Which operators carry a lower bound: 5 electrons in 4 orbitals of HOCH₂···H···SH with H1 1.32 Å from C and 1.56 Å from S

The reacting complex HOCH₂···H···SH, with H1 1.32 Å from C and 1.56 Å from S, in a straight line. We keep 5 electrons in 4 delocalized ROHF/def2-SVP orbitals of the doublet, named by their main parts, and freeze the other 30. Filled in the mean field: 1 = σ(C–H1–S) + s(S), 2 = σ(C–H1–S) − s(S). Half filled: 3 = sp(C) + p(S). Empty: 4 = σ*(C–H1–S).

Let a_p and b_p remove an up and a down electron from orbital p, and E_pq = a_p†a_q + b_p†b_q. Then H = Σ h_pq E_pq + ½ Σ (pq|rs) (E_pq E_rs − δ_qr E_ps) is defined by these rounded integrals, with h_pq = h_qp and (pq|rs) = (qp|rs) = (rs|pq). Any others are set to zero. That can drop small repulsion integrals, apart from their mean field, which we add to h. With that and the rounding, this H is only a model of the active space. Energies are in millihartree.
h11 = −2337, h22 = −2016, h33 = −1684, h44 = −1311, h12 = −16, h13 = 142, h14 = 25, h23 = 32, h24 = 166, h34 = 134
(11|11) = 490, (11|22) = 407, (11|33) = 379, (11|44) = 408, (22|22) = 416, (22|33) = 373, (22|44) = 426, (33|33) = 379, (33|44) = 401, (44|44) = 561
(12|12) = 118, (13|13) = 65, (14|14) = 54, (23|23) = 103, (24|24) = 85, (34|34) = 85
(11|12) = −13, (11|13) = −65, (11|23) = −27, (11|24) = −62, (11|34) = −60, (22|12) = 14, (22|13) = 7, (22|14) = −27, (22|23) = 5, (22|24) = −38, (22|34) = −16, (33|12) = 26, (33|13) = −10, (33|14) = 6, (33|23) = 19, (33|24) = −4, (33|34) = 4, (44|12) = 117, (44|14) = −52, (44|23) = 85, (44|24) = −76, (44|34) = 39
(12|13) = 2, (12|14) = −37, (12|23) = 81, (12|24) = −41, (12|34) = 50, (13|14) = −15, (13|23) = 24, (13|24) = 28, (13|34) = 37, (14|23) = −2, (14|24) = 47, (14|34) = 6, (23|24) = −3, (23|34) = 74, (24|34) = 33

E₀ is the lowest energy of this finite-basis H for 5 electrons with total spin 1/2. ⟨H⟩ is linear in the moments γ_pq = ⟨E_pq⟩ and Γ(pq|rs) = ⟨E_pq E_rs⟩ − δ_qr γ_ps, the spin-free one- and two-electron reduced density matrices (RDMs). As H is real, we can take the state to be real, with γ_pq = γ_qp and Γ(pq|rs) = Γ(rs|pq) = Γ(qp|sr). Minimizing ⟨H⟩ over all values of the moments that meet a chosen set of necessary conditions is a semidefinite program, and gives a lower bound (the variational 2-RDM method, or bootstrap).

Our operators are the excitations E_pq, the triplet excitations M_pq = √6 b_p†a_q, the singlet pairs S_pq = b_q a_p + b_p a_q, the triplet pairs T_pq = √6 a_q a_p, the hole pairs S† and T†, and c_p = √2 a_p and c†. The square roots only clear fractions. Averaging a state over all directions of its spin leaves γ and Γ unchanged, so we always do so, for trial states too. Then γ and Γ determine the averages of our operators' products. Normal ordering gives
⟨E_pq†E_rs⟩ = δ_pr γ_qs + Γ(qp|rs)
⟨M_pq†M_rs⟩ = 3δ_pr γ_qs − Γ(qp|rs) − 2Γ(qs|rp)
⟨S_pq†S_rs⟩ = Γ(pr|qs) + Γ(ps|qr)
⟨T_pq†T_rs⟩ = Γ(pr|qs) − Γ(ps|qr)
For holes, add 2δ_pq w_rs + 2δ_rs w_pq − δ_ps w_rq − δ_rq w_ps to each Γ(pq|rs), where w = δ − γ.

The N-representability conditions that we impose are:
- Sum rules, two for the number of electrons and one for the total spin: R = Σ γ_pp − 5, R_pq = Σ_r Γ(pq|rr) − 4γ_pq and V = Σ Γ(pq|qp) + 4 are zero.
- Box bounds: 0 ≤ γ_pp ≤ 2, 0 ≤ Γ(pp|qq) ≤ 4, and any other γ is within ±1 and Γ within ±2.
- ⟨A†A⟩ ≥ 0 for each single operator A above.
- The square O†O has ⟨O†O⟩ ≥ 0 for every real combination O of the operators in a chosen basis, so that their moment matrix ⟨A†B⟩ is positive semidefinite. It has a block for each type of operator, and the constant 1 counts as type E. Complete blocks give the P (S, T), Q (S†, T†) and G (E, M) conditions.

This H is small enough to diagonalize, so we do that first. To make a trial state, we take the main kets of the exact lowest state, and optimize and round their amplitudes. This trial state, which we don't normalize, gives an upper bound. In its kets, pq creates the singlet pair a_p†b_q† + a_q†b_p†, pp creates a_p†b_p†, and a lone p creates a_p†.
ψ = 200|11 22 3⟩ − 12|11 44 3⟩ + 9|11 34 2⟩ − 8|11 23 4⟩ + 6|12 44 3⟩ − 6|22 44 3⟩ + 4|11 44 2⟩ − 4|13 22 4⟩ + 4|22 34 1⟩ + 3|24 33 1⟩ + 2|22 44 1⟩ − |22 33 4⟩
Its energy is U ≈ −6779.083, and its correlation energy, counted from its first ket, is 23. The orbitals hold 1.99, 1.98, 1.00 and 0.03 electrons. By the gap we mean U minus the lower bound, and by a gain or loss a rise or fall of the lower bound. We also use E₀ to judge our progress and decide when to stop.

We start with all 73 operators in the basis. The bound is then −6781.121, and the gap is 2.038. Adding the T1 and T2 conditions as well, ⟨O†O + OO†⟩ ≥ 0 for every cubic O, would leave 0.300. The question is which of our operators the bound needs, if we let the gap grow to a limit of about 8.8. Choices are made before rounding, and ties or very near ties are broken arbitrarily. Gains, losses and computed bounds follow from the rounded gaps, so a very small gain or loss shows as zero. Moments, matrix entries, weights and other diagnostics are each rounded from unrounded values, so they can disagree in the last digits, or show as zero when small. Numbers are computed in floating point unless they are called proved. Proved bounds are rounded outwards, and the windows between them come from the printed numbers, as do percentages. By the minimizer we mean the optimal moments, taken near their analytic centre if they aren't unique.

Leaving aside the smallest blocks:
block | operators | gap without it | gap with no other block
E | 17 | 6.05 | 32.0
M | 16 | 3.36 | 191.9
S | 10 | 2.779 | 2453
S† | 10 | 11.29 | 2330
T | 6 | 2.038 | 7909
T† | 6 | 2.238 | 7389

The dual solution is a certificate: it writes ⟨H⟩ as the bound plus nonnegative terms, such as weighted squares. A term's slack is its value in ψ, so the slacks add up to the gap and show where the bound, or ψ, falls short. In a tight certificate, an operator's square can therefore have a large weight only if the operator nearly annihilates ψ. A certificate's split into squares isn't unique, so squares that we quote in different places can come from different splits.

These are some of the certificate's main squares:
weight | operator | slack
168 | S23† − 0.6 S14† + 0.26 S12† + 0.16 S24† + … | 0.19
124 | E24 + 0.75 E13 − 0.37 E22 + 0.62 + … | 0.19
109 | M14 + 0.47 M24 − 0.36 M13 + 0.2 M44 + … | 0.30
95 | S34 + 0.58 S24 + 0.47 S14 + 0.18 S44 + … | 0.25
77 | E34 + 0.85 E23 + 0.49 E12 − 1.02 + … | 0.46
77 | M24 + 0.22 M34 + 0.22 M12 − 0.16 M22 + … | 0.16
Since S23† puts an electron into the nearly full σ(C–H1–S) − s(S), it nearly annihilates ψ, and its square averages to only 0.020 there.
Since E24 puts an electron into the nearly full σ(C–H1–S) − s(S), it nearly annihilates ψ, and its square averages to only 0.010 there.
The operator M12 − 0.5 M22 puts an electron into the combination of orbitals φ1 − 0.5φ2 (where φ_p is orbital p), which already holds 2.00 electrons. So its square averages to only 0.0027 in ψ, against 0.013 for M12 alone.

We first remove the whole of blocks T, c and c†, which leaves a gap of 2.038. We then try removing each operator in turn, and drop E33, which adds little. That leaves a gap of 2.038. From here we remove one operator at a time. Removing an operator is like adding an infinite ε to its diagonal entry in the moment matrix. As ε grows, the bound falls at the rate Z, the operator's diagonal entry in the certificate's Gram matrix. But Z shrinks as other operators take over, at first over the range r = −Z/(dZ/dε). So Zr is a rough guide to the loss. It is usually too low, and far too low if the others can't take over fully. One extra solve gives Z and r for every operator, from the interior-point solver's Hessian on the central path at a barrier weight of gap/200. The first time, we try every removal by solving again. After that we try the four with the least Zr, five at random, and those that lost least when last tried. We take the one that loses least, and the tables show it with a random sample of the others that we tried.

Next we remove these, with the gap after each: M11 → 2.050; M21 → 2.054.

With 56 operators left, the gap is 2.054. We try 9 removals, and show 8.
operator | Z | r | Zr | loss
E11 | 13 | 0.0015 | 0.020 | 0.021
E44 | 47 | 0.0016 | 0.075 | 0.065
M12 | 3.7 | 0.0054 | 0.020 | 0.033
M31 | 0.0089 | 2.1 | 0.019 | 0.021
S24 | 37 | 0.0016 | 0.059 | 0.069
S44 | 16 | 0.013 | 0.21 | 0.757
S13† | 210 | 0.0046 | 1.0 | 0.517
T24† | 2.3 | 0.0089 | 0.020 | 0.019
We remove T24†, which puts a triplet pair into σ(C–H1–S) − s(S) and σ*(C–H1–S).
The new minimizer has γ44 = 0.0293 (0.0268 in ψ). For A = T14†, B = T24† and C = T23†,
⟨A†A⟩ = 6 − 3γ11 − 3γ44 + Γ(11|44) − Γ(14|41) = 0.00298
⟨A†B⟩ = −3γ12 + Γ(12|44) − Γ(14|42) = 0.00730, ⟨B†B⟩ = 6 − 3γ22 − 3γ44 + Γ(22|44) − Γ(24|42) = 0.0177
⟨A†C⟩ = Γ(12|43) − Γ(13|42) = −0.0049, ⟨B†C⟩ = −3γ34 + Γ(22|34) − Γ(23|42) = −0.0034, ⟨C†C⟩ = 6 − 3γ22 − 3γ33 + Γ(22|33) − Γ(23|32) = 0.027
So O = A − 0.4B + 0.1C has ⟨O†O⟩ = −0.00047, against 0.00053 in ψ.

Next we remove these, with the gap after each: T12† → 2.085; T34† → 2.098.

With 53 operators left, the gap is 2.098. We try 10 removals, and show 7.
operator | Z | r | Zr | loss
E11 | 15 | 0.0015 | 0.023 | 0.033
E21 | 14 | 0.0059 | 0.083 | 0.124
E31 | 0.58 | 0.34 | 0.20 | 0.298
M12 | 5.0 | 0.0054 | 0.027 | 0.047
M31 | 0.010 | 2.1 | 0.021 | 0.022
S11 | 0.019 | 1.7 | 0.032 | 0.033
S34† | 3.8 | 0.24 | 0.91 | 1.76
We remove M31, which moves an electron from σ(C–H1–S) + s(S) to sp(C) + p(S) and flips its spin.

Next we remove these, with the gap after each: S11 → 2.152; E11 → 2.184; T14† → 2.237; M12 → 2.297; M22 → 2.340; S22 → 2.461.

With 46 operators left, the gap is 2.461. We try 9 removals, and show 5.
operator | Z | r | Zr | loss
E22 | 34 | 0.0028 | 0.10 | 0.124
M23 | 6.7 | 0.019 | 0.13 | 0.247
M32 | 0.037 | 1.8 | 0.067 | 0.112
S12 | 0.061 | 1.0 | 0.061 | 0.088
T13† | 73 | 0.0050 | 0.37 | 0.147
We remove S12, which takes a singlet pair from σ(C–H1–S) + s(S) and σ(C–H1–S) − s(S).
The new minimizer has Γ(34|34) = −0.008 (0.000 in ψ; coefficient 85 in ⟨H⟩, counting every term with this moment). For A = S33, B = S44 and C = S12,
⟨A†A⟩ = 2Γ(33|33) = 0.00634
⟨A†B⟩ = 2Γ(34|34) = −0.01528, ⟨B†B⟩ = 2Γ(44|44) = 0.0433
⟨A†C⟩ = 2Γ(13|23) = 0.001, ⟨B†C⟩ = 2Γ(14|24) = −0.140, ⟨C†C⟩ = Γ(11|22) + Γ(12|21) = 1.97
So O = A + 0.4B + 0.03C has ⟨O†O⟩ = −0.00048, against 0.0051 in ψ.

With 45 operators left, the gap is 2.549. We try 10 removals, and show 7.
operator | Z | r | Zr | loss
1 | 130 | 0.00069 | 0.090 | 0.127
E14 | 73 | 0.0041 | 0.30 | 1.01
E22 | 32 | 0.0027 | 0.086 | 0.124
E44 | 48 | 0.0063 | 0.30 | 0.54
M32 | 0.037 | 1.7 | 0.063 | 0.111
M34 | 3.4 | 0.024 | 0.082 | 0.172
T13† | 74 | 0.0056 | 0.41 | 0.156
We remove M32, which moves an electron from σ(C–H1–S) − s(S) to sp(C) + p(S) and flips its spin.
The new minimizer has Γ(12|44) = −0.019 (−0.016 in ψ; coefficient 234 in ⟨H⟩) and Γ(11|44) = 0.0464 (0.0435 in ψ). For A = M14, B = M24, C = M32 and D = M41,
⟨A†A⟩ = 3γ44 − 2Γ(11|44) − Γ(14|41) = 0.02023
⟨A†B⟩ = −2Γ(12|44) − Γ(14|42) = 0.03156, ⟨B†B⟩ = 3γ44 − 2Γ(22|44) − Γ(24|42) = 0.0598
⟨A†C⟩ = −2Γ(13|24) − Γ(14|23) = 0.0621, ⟨B†C⟩ = −3Γ(23|24) = −0.020, ⟨C†C⟩ = 3γ22 − 2Γ(22|33) − Γ(23|32) = 2.95
⟨A†D⟩ = −3Γ(14|14) = 0.2223, ⟨B†D⟩ = −3Γ(14|24) = 0.211, ⟨C†D⟩ = −2Γ(12|34) − Γ(14|32) = 0.00, ⟨D†D⟩ = 3γ11 − 2Γ(11|44) − Γ(14|41) = 5.91
So O = A − 0.46B − 0.02C − 0.02D has ⟨O†O⟩ = −0.00047, against 0.00030 in ψ.

Next we remove these, with the gap after each: E22 → 2.773; M34 → 2.855; the constant → 2.931.

With 41 operators left, the gap is 2.931. We try 8 removals, and show 7.
operator | Z | r | Zr | loss
S13 | 0.22 | 0.41 | 0.090 | 0.15
S14 | 16 | 0.0075 | 0.12 | 0.17
S23 | 1.2 | 0.14 | 0.17 | 0.28
S24 | 25 | 0.0029 | 0.073 | 0.10
S44 | 5.5 | 0.068 | 0.37 | 1.07
S11† | 112 | 0.021 | 2.4 | 6.35
T13† | 119 | 0.013 | 1.5 | 0.61
We remove S24, which takes a singlet pair from σ(C–H1–S) − s(S) and σ*(C–H1–S). That makes E42 matter more: its loss rises from 2.82 to 3.90.
The new minimizer has Γ(23|44) = −0.008 (−0.004 in ψ; coefficient 170 in ⟨H⟩) and Γ(12|44) = −0.020 (−0.016 in ψ; coefficient 234 in ⟨H⟩). For A = S24, B = S34, C = S14 and D = S23,
⟨A†A⟩ = Γ(22|44) + Γ(24|42) = 0.0084
⟨A†B⟩ = Γ(23|44) + Γ(24|43) = −0.0030, ⟨B†B⟩ = Γ(33|44) + Γ(34|43) = 0.0236
⟨A†C⟩ = Γ(12|44) + Γ(14|42) = −0.0125, ⟨B†C⟩ = Γ(13|44) + Γ(14|43) = −0.0061, ⟨C†C⟩ = Γ(11|44) + Γ(14|41) = 0.0240
⟨A†D⟩ = Γ(22|34) + Γ(23|42) = 0.015, ⟨B†D⟩ = Γ(23|34) + Γ(24|33) = −0.139, ⟨C†D⟩ = Γ(12|43) + Γ(13|42) = 0.002, ⟨D†D⟩ = Γ(22|33) + Γ(23|32) = 1.00
So O = A + 0.9B + 0.7C + 0.1D has ⟨O†O⟩ = −0.0031, against 0.0059 in ψ.

With 40 operators left, the gap is 3.03. We try 9 removals, and show 8.
operator | Z | r | Zr | loss
E21 | 7.5 | 0.027 | 0.20 | 0.58
E23 | 59 | 0.0064 | 0.38 | 0.75
E31 | 1.0 | 0.76 | 0.76 | 1.29
E41 | 0.80 | 1.0 | 0.80 | 1.45
M13 | 15 | 0.010 | 0.15 | 0.47
S13 | 0.27 | 0.45 | 0.12 | 0.19
S14 | 3.3 | 0.017 | 0.056 | 0.07
S22† | 64 | 0.016 | 1.0 | 11.78
We remove S14, which takes a singlet pair from σ(C–H1–S) + s(S) and σ*(C–H1–S).
The new minimizer has Γ(34|43) = −0.007 (0.000 in ψ; coefficient 85 in ⟨H⟩). For A = S34, B = S14, C = S23 and D = S13,
⟨A†A⟩ = Γ(33|44) + Γ(34|43) = 0.02296
⟨A†B⟩ = Γ(13|44) + Γ(14|43) = −0.0070, ⟨B†B⟩ = Γ(11|44) + Γ(14|41) = 0.024
⟨A†C⟩ = Γ(23|34) + Γ(24|33) = −0.1396, ⟨B†C⟩ = Γ(12|43) + Γ(13|42) = 0.002, ⟨C†C⟩ = Γ(22|33) + Γ(23|32) = 0.998
⟨A†D⟩ = Γ(13|34) + Γ(14|33) = −0.0536, ⟨B†D⟩ = Γ(11|34) + Γ(13|41) = 0.019, ⟨C†D⟩ = Γ(12|33) + Γ(13|32) = −0.002, ⟨D†D⟩ = Γ(11|33) + Γ(13|31) = 1.00
So O = A + 0.2B + 0.14C + 0.05D has ⟨O†O⟩ = −0.00080, against 0.0040 in ψ.

Next we remove these, with the gap after each: S13 → 3.24; S23 → 3.34.

With 37 operators left, the gap is 3.34. We try 10 removals, and show 8.
operator | Z | r | Zr | loss
E13 | 104 | 0.0079 | 0.82 | 2.20
E34 | 210 | 0.095 | 20 | 11.10
M13 | 22 | 0.012 | 0.26 | 0.45
M23 | 11 | 0.019 | 0.21 | 0.37
S34 | 1.6 | 0.024 | 0.038 | 0.04
S13† | 197 | 0.014 | 2.8 | 23.18
S24† | 47 | 0.0027 | 0.13 | 3.42
T13† | 80 | 0.0073 | 0.58 | 0.35
We remove S34, which takes a singlet pair from sp(C) + p(S) and σ*(C–H1–S).
The new minimizer has Γ(34|34) = −0.0096 (0.000 in ψ; coefficient 85 in ⟨H⟩), Γ(33|34) = −0.0054 (0.000 in ψ; coefficient 8 in ⟨H⟩), Γ(33|33) = 0.0040, Γ(33|44) = 0.030, Γ(34|43) = −0.008, Γ(34|44) = 0.0046 and Γ(44|44) = 0.023. For O = S33 + 0.3 S34 + 0.3 S44,
⟨O†O⟩ = 2Γ(33|33) + 0.09[Γ(33|44) + Γ(34|43)] + 0.18Γ(44|44) + 1.2Γ(33|34) + 1.2Γ(34|34) + 0.36Γ(34|44) = 0.0080 + 0.0020 + 0.0041 − 0.0065 − 0.0115 + 0.0017 = −0.0022, against 0.0083 in ψ.

Next we remove these, with the gap after each: T13† → 3.73; T23† → 3.73; M43 → 4.10; M24 → 4.15.

With 32 operators left, the gap is 4.15. We try 8 removals, and show 6.
operator | Z | r | Zr | loss
E43 | 2.3 | 0.58 | 1.3 | 2.44
M33 | 0.057 | 1.7 | 0.10 | 0.19
M41 | 0.13 | 3.7 | 0.48 | 0.83
M44 | 2.9 | 0.056 | 0.16 | 0.37
S13† | 176 | 0.028 | 4.9 | 27.5
S24† | 25 | 0.0080 | 0.20 | 13.87
We remove M33, which flips the spin in sp(C) + p(S).
The new minimizer has Γ(11|44) = 0.053 (0.043 in ψ). For A = M14, B = M33, C = M41 and D = M42,
⟨A†A⟩ = 3γ44 − 2Γ(11|44) − Γ(14|41) = 0.0173
⟨A†B⟩ = −2Γ(13|34) − Γ(14|33) = 0.121, ⟨B†B⟩ = 3γ33 − 3Γ(33|33) = 3.00
⟨A†C⟩ = −3Γ(14|14) = 0.222, ⟨B†C⟩ = −2Γ(13|34) − Γ(14|33) = 0.12, ⟨C†C⟩ = 3γ11 − 2Γ(11|44) − Γ(14|41) = 5.89
⟨A†D⟩ = −3Γ(14|24) = 0.228, ⟨B†D⟩ = −2Γ(23|34) − Γ(24|33) = 0.26, ⟨C†D⟩ = 3γ12 − 2Γ(12|44) − Γ(14|42) = −0.01, ⟨D†D⟩ = 3γ22 − 2Γ(22|44) − Γ(24|42) = 5.89
So O = A − 0.04B − 0.04C − 0.04D has ⟨O†O⟩ = −0.0035, against 0.0028 in ψ.

Next we remove M23, which leaves a gap of 4.58.

With 30 operators left, the gap is 4.58. We try 8 removals, and show 7.
operator | Z | r | Zr | loss
E13 | 96 | 0.016 | 1.5 | 2.98
E34 | 260 | 0.90 | 234 | 55.4
M13 | 2.9 | 0.014 | 0.041 | 0.04
M42 | 0.091 | 3.2 | 0.29 | 0.53
M44 | 2.2 | 0.051 | 0.11 | 0.18
S13† | 153 | 0.019 | 2.9 | 223.4
S24† | 29 | 0.0066 | 0.19 | 14.05
We remove M13, which moves an electron from sp(C) + p(S) to σ(C–H1–S) + s(S) and flips its spin. That makes E14 matter more: its loss rises from 5.70 to 27.7.

Next we remove these, with the gap after each: M44 → 4.76; M42 → 5.21; M14 → 5.22; M41 → 5.22.

With 25 operators left, the gap is 5.22. We try 10 removals, and show 6.
operator | Z | r | Zr | loss
E21 | 23 | 0.043 | 1.0 | 3.65
E32 | 5.0 | 2.7 | 14 | 17.00
E34 | 261 | 1.1 | 287 | 61.0
S33 | 26 | 0.053 | 1.4 | 1.59
S13† | 190 | 0.038 | 7.2 | 260.3
S24† | 29 | 0.0062 | 0.18 | 17.24
We remove S33, which takes a singlet pair from sp(C) + p(S). That makes E43 matter more: its loss rises from 2.47 to 21.58.
The new minimizer has Γ(34|34) = −0.064 (0.00 in ψ; coefficient 85 in ⟨H⟩), Γ(33|33) = 0 and Γ(44|44) = 0.01. For O = S33 + 0.9 S44,
⟨O†O⟩ = 2Γ(33|33) + 1.62Γ(44|44) + 3.6Γ(34|34) = 0.00 + 0.02 − 0.23 = −0.21, against 0.023 in ψ.

Next we remove S44, which leaves a gap of 6.81.

Every removal that we try now would take the gap past our limit, so we stop. A check of all the removals shows that the cheapest, of E21, would raise it to 10.00. We end with these 23 operators, for which the bound is −6785.89 and the gap is 6.81:
Complete blocks: S†
Block E: all but the constant, E11, E22 and E33

Losses don't add. Two operators that can stand in for each other lose more together than the sum, and two that need each other lose less. We try a random 40 of the 211 pairs that share an orbital or a block. These are the three that lose most relative to the sum, the two that lose least, and three more at random:
A | B | without A | without B | without both
E12 | E32 | 8.29 | 15.67 | 28.6
E13 | E34 | 29.4 | 69.5 | 76.6
E13 | S11† | 29.4 | 15.08 | 202.9
E14 | E34 | 27.7 | 69.5 | 77.7
E23 | S24† | 10.32 | 19.17 | 166.3
E43 | S24† | 21.58 | 19.17 | 76.0
S11† | S33† | 15.08 | 18.36 | 253.3
S14† | S34† | 58.5 | 6.73 | 517

For comparison, a greedy search upwards from an empty basis picks these, with the gap after each: M13, M14 and M24 → 6723; M22 → 5972; M34 → 5242; M33 → 4533; M23 → 3674; M12 → 2983; M11 → 2449; M41 → 1903; M44 → 1480; M43 → 1118; M32 → 767; M21 → 497; M42 → 305; M31 → 191.9; T12†, T13† and T24† → 107.1; S11†, S22† and S33† → 68.2; T23† → 56.5.

For a proof in whole numbers, we take the conditions that we chose, and leave out operators or split blocks wherever that loses little. We then search for whole numbers near their sum-of-squares certificate for 4⟨H⟩, by lattice reduction and simulated annealing, having found nothing good enough for 2⟨H⟩. Each Gram matrix Z below is given by its lower triangle. It is positive semidefinite, since in Gaussian elimination every pivot is positive, and so Σ Z_AB ⟨A†B⟩ ≥ 0.

E34: 1065
E24: 120 886
E14: 53 269 766
E12: 276 −151 −2 592
E13: 184 191 185 298 583
E23: 521 57 −120 212 41 362
E44: 130 −161 −142 378 226 128 292
E21: 50 −78 −114 120 114 61 121 84
E43: 132 62 18 36 42 71 16 8 20
E32: 129 −2 −23 33 15 66 21 10 15 17
E42: 32 90 63 0 45 8 −11 −7 9 1 12
E31: 60 43 −1 12 26 33 7 6 10 7 5 6
E41: 0 43 48 −10 13 −9 −16 −10 2 −2 6 1 4
Pivots: 1065, 872, 684, 480, 334, 46, 6.7, 13, 0.23, 0.11, 0.03, 0.17, 0.02

S12†: 828
S23†: 230 795
S13†: −296 48 666
S11†: −54 −59 −29 568
S22†: 0 −84 51 58 454
S33†: 24 −56 81 52 70 236
S14†: −136 −84 −246 11 −3 −23 208
S24†: −86 −70 114 −12 −20 −120 −87 204
S34†: 24 96 46 −36 −9 5 −31 3 17
S44†: 41 19 3 30 40 19 −14 −10 2 8
Pivots: 828, 731, 537, 559, 430, 201, 23, 35, 0.14, 0.008

Single squares, with |O|² = O†O: 233|T13†|² + 270|T12†|²
Sum rules: −3012 R + 225 R11 + 112 R12 − 404 R13 − 44 R14 + 305 R22 + 376 R23 − 224 R24 + 392 R33 + 12 R34 + 1195 R44 − 381 V
Subtract the averages of all these from 4⟨H⟩. For example, these coefficients of 4⟨H⟩ split as follows:
Γ(12|21): 472 = 676 (E) + 828 (S†) − 270 (single squares) − 762 (sum rules)
Γ(13|31): 260 = 589 (E) + 666 (S†) − 233 (single squares) − 762 (sum rules)
Γ(13|34): 296 = 204 (E) + 92 (S†)
Γ(14|24): 376 = 212 (E) + 164 (S†)
Γ(23|32): 412 = 379 (E) + 795 (S†) − 762 (sum rules)
Γ(23|34): 592 = 400 (E) + 192 (S†)
Γ(24|24): 340 = 180 (E) + 160 (S†)
The remainder is −27054 − 47γ11 + 4Γ(11|44) + 275Γ(33|33), which by the box bounds is at least −27148.
So E₀ ≥ −27148/4. The computed bound was −6785.89, so this shorter proof gives up 1.11.

With the trial state, we have proved −6787.00 ≤ E₀ ≤ −6779.08, a window of 7.92, or 34% of ψ's correlation energy. Our earlier diagonalization gave E₀ ≈ −6779.38, so the lower bound is off by 7.62 and the upper by 0.30.